Frustrating spins 1/2 and 1 on a polyhedron of 8 triangles, 2 quadrilaterals and 2 pentagons

Sites 1, 2, 4…8, 10, 11 have spin s = 1/2; sites 3, 9 have spin s = 1. H = Σ J Sᵢ·Sⱼ over 21 bonds:
J = 2 on 2–3, 3–4, 3–5, 8–9, 9–10, 9–11
J = −1 on 1–7, 2–7, 5–7, 6–7, 7–8, 7–11
J = x on 1–2, 1–8, 2–4, 4–5, 4–10, 5–6, 6–11, 8–10, 10–11
As x rises from 0, bound the first point x* at which the ground state's total spin changes.

Bounds are rounded outwards (lower ones down, upper ones up), and the intercepts and slopes of the states' lines are rounded up. Percentages come from the printed bounds.

Write H = A + xB. For x ≤ 0, Lieb–Mattis applies to the sublattices {1,2,4…8,10,11} and {3,9}, of spins 9×1/2 = 9/2 and 2×1 = 2, so S = 5/2. Let E be the lowest energy with S = 5/2, and F that of the other 6 sectors. Certified diagonalization (<0.1 s) gives, at x = 0:
S | multiplets | energy ≥ | slope ⟨B⟩ ≤
1/2 | 207 | −10.155 | −0.015
3/2 | 290 | −10.681 | 1.083
5/2 | 236 | −11.169 | 1.741
7/2 | 128 | −8.256 | 1.907
9/2 | 46 | −5.288 | 1.902
11/2 | 10 | −0.408 | 2.139
The one sector left out has energy ≥ 4.499.

Split B into solvable pieces, with S(…) summing spins:
  0.5 S₄·S(2,5,10) ≥ −0.5×(1/2)×(3/2 + 1) = −0.625; likewise S₁₀·S(4,8,11)
  0.5 S₁·S(2,8) ≥ −0.5×(1/2)×(1 + 1) = −0.5; likewise S₆·S(5,11)
  0.5 S₂·S(1,4) ≥ −0.5×(1/2)×(1 + 1) = −0.5; likewise S₅·S(4,6), S₈·S(1,10) and S₁₁·S(6,10)
Pairs in several pieces get their full J: 2×0.5 = 1 on 1–2, 2–4, 4–10 (and pairs equivalent by symmetry). So B ≥ −2×0.625 − 2×0.5 − 4×0.5 = −4.25. By Weyl, F ≥ −10.681 − 4.25x while E's state at x = 0 gives E ≤ −11.168 + 1.741x, so x* ≥ 0.487/5.991 ≥ 0.0812.

E and F are concave, so they lie above their chords and below their states' lines ⟨A⟩ + x⟨B⟩. The spin holds while one of E's lines is under F's chords, and has changed once one of F's lines is under E's chords. A coarse scan first finds the spin changed at x = 0.5, so start there.
x = 0.5: E ≥ −10.334 with line −11.128 + 1.589x, and F ≥ −10.422 (S = 3/2) with line −10.586 + 0.329x.
  −11.128 + 1.589x minus F's chord is −0.447 at 0 and 0.0885 at 0.5, so x* ≥ 0.5×0.447/0.5355 ≥ 0.417.
  −10.586 + 0.329x minus E's chord is 0.583 at 0 and −0.0875 at 0.5, so x* ≤ 0.5×0.583/0.6705 ≤ 0.435.
x = 0.43: E ≥ −10.446 with line −11.1398 + 1.6136x, and F ≥ −10.4463 (S = 3/2) with line −10.6066 + 0.3729x.
  −11.1398 + 1.6136x minus F's chord is −0.4588 at 0 and 0.000348 at 0.43, so x* ≥ 0.43×0.4588/0.459148 ≥ 0.4296.
  −10.6066 + 0.3729x minus E's chord is 0.5624 at 0 and −0.000253 at 0.43, so x* ≤ 0.43×0.5624/0.562653 ≤ 0.4299.

So 0.4296 ≤ x* ≤ 0.4299. The width is 0.070% of the lower end, and Weyl's bound reached 19% of that end. To first order in x, S = 1/2 would cross at (−10.155 + 11.169)/(1.741 + 0.015) ≈ 0.577. Classical spins start to cant near 0.333. Further diagonalization finds a ground state with S = 3/2 at x = 0.431 and 0.5; S = 1/2 at x = 1, 1.5, 2, 3 and 5; S = 3/2 at x = 10.